The Hartree–Fock weight in cyclobutenedione, from energy moments

Cyclobutenedione, C₄H₂O₂, is the planar ring C(O)–C(O)–CH–CH, numbered 1 to 4 in that order, with O5 on C1 and O6 on C2. The ring atoms lie on a circle in the yz plane, with z pointing from its centre to the middle of C1–C2 and numbers increasing from +z towards +y, and outside bonds are radial. Its bonds, and their symmetric copies, are C1–C2 = 1.58, C2–C3 = 1.51, C3–C4 = 1.36, C1–O5 = 1.19 and C–H = 1.09 Å. Ĥ is the Coulomb Hamiltonian of 6 π electrons (36 more are frozen) in 6 orbitals: π₁² π₂² π₃² of Hartree–Fock (RHF) in cc-pVDZ, and the 3 virtual π combinations closest to the STO-3G space. Its rounded integrals define a finite-basis problem, not the continuum one. Energies are in mEh, with totals counted from E(RHF) = −302.320 Eh. The Fock levels are π₁ −612 (23% each on C1 and C2), π₂ −539 (34% each on O5 and O6), π₃ −425 (37% each on C3 and C4), π₄ 151 (33% each on C3 and C4), π₅ 177 (27% each on C1 and C2) and π₆ 392 (25% each on C1 and C2). Percentages are uncertified weights of orbitals on atoms and, below, of vectors in excitations i → a of the RHF determinant (only the largest are listed).

ψ is the lowest of 92 ¹A₁ states (in C₂v), with energy E₀. Bound w = |⟨Φ|ψ⟩|², for the RHF determinant Φ, from its Lanczos coefficients a_k (diagonal) and b_k, which encode its energy moments, and a sharp floor under the second level. Bounds are rounded outwards. Widths are taken from the printed bounds; other table entries, intermediate steps and diagnostics use unrounded values.

As exceptions, (V/D)², the share of the variance and the share of the slack come from the printed numbers.

The second ¹A₁ level (40% π₃ → π₅), rounded down, is β = 286. A verified Cholesky factorization of Ĥ − β plus a rank-one term proves that only ψ lies below it (this step needs the whole matrix, and is not timed below). So w is Φ's whole weight below 286. These are the heaviest excitations in ψ, each with the norm V and mean energy D of its part of ĤΦ, and the first-order weight (V/D)² (all uncertified):
excitation | coupling V | energy D | (V/D)² | weight in ψ
π₃² → π₄² | 85 | 634 | 0.018 | 0.019
π₁ π₂ → π₅ π₆ | 106 | 1455 | 0.0053 | 0.011
π₂² → π₅² | 73 | 923 | 0.0063 | 0.0080
π₁ π₂ → π₄ π₅ | 81 | 1187 | 0.0047 | 0.0075
π₂ π₃ → π₄ π₅ | 58 | 809 | 0.0051 | 0.0067

Their V² make up 51% of the variance, b₁² = 255.97². With a₁ = 0, Cantelli's inequality gives w ≥ 286²/(286² + 255.97²) ≈ 0.555. Next, a₂ = 902.55, so the Ritz values are 451.275 ∓ √(451.275² + 255.97²) = −67.54 and 970.09. As E₀ is below the first, averaging (Ĥ − 970.09)² in Φ gives w ≤ (255.97² + 970.09²)/1037.63² ≈ 0.935 (Gauss). For the other side, the pivots of the Lanczos matrix minus β start from d₁ = −286, with d₂ = 902.55 − 286 + 255.97²/286 = 845.6. Closing the chain with a* = β + b₂²/d₂ = 286 + 383.12²/845.6 = 459.6 makes β an eigenvalue, with the levels −90.3, 286 and 1166.4 (Gauss–Radau) and the lowest eigenvector (1, −0.3526, 0.2457). No spectrum with these moments has less weight below β (Chebyshev–Markov–Stieltjes), so w ≥ 1/(1 + 0.3526² + 0.2457²) ≈ 0.844.

Repeating this for 8 steps (0.9 ms to find a_k and b_k), the lowest levels also enclose E₀ (Lehmann, Ritz). The last column uses the uncertified w = 0.90775:
k | a_k | b_k | d_k | a* | E₀ ≥ | E₀ ≤ | w ≥ | w ≤ | width/(1 − w)
1 | 0 | 256 | −286 | 57 | −229.1 | 0 | 0.555 | 1 | 4.8
2 | 903 | 383 | 846 | 460 | −90.3 | −67.5 | 0.844 | 0.935 | 0.99
3 | 1492 | 651 | 1032 | 697 | −78.3 | −74.1 | 0.896 | 0.919 | 0.25
4 | 1458 | 763 | 761 | 1052 | −76.9 | −75.7 | 0.9040 | 0.9118 | 0.085
5 | 1908 | 718 | 856 | 887 | −76.53 | −76.26 | 0.9066 | 0.9090 | 0.026
6 | 1740 | 719 | 852 | 893 | −76.441 | −76.376 | 0.90745 | 0.90810 | 0.0070
7 | 1774 | 829 | 881 | 1066 | −76.421 | −76.403 | 0.90765 | 0.90787 | 0.0024
8 | 1898 | 742 | 831 | 949 | −76.4154 | −76.4110 | 0.907718 | 0.907777 | 0.00064

At k = 3, 51% of the slack is in the lower bound, whose spectrum puts 0.042 at 286. The true second level has 0.00014, and the heaviest excited levels have 0.017 at 349 (44% π₃ → π₅), 0.013 at 561 (32% π₃² → π₄²) and 0.011 at 898 (33% π₂ π₃ → π₅ π₆), uncertified. Lowering β to 105 or −4 would leave w ≥ 0.851 or 0.645. Knowing E₀ = −76.41 would give Eckart's w ≥ 286/362.41 ≈ 0.789, and Gordon's w ≤ 1/(1 + (76.41/255.97)²) ≈ 0.919, and then [0.897, 0.911] at k = 2, [0.9058, 0.9085] at k = 3 and [0.90722, 0.90792] at k = 4.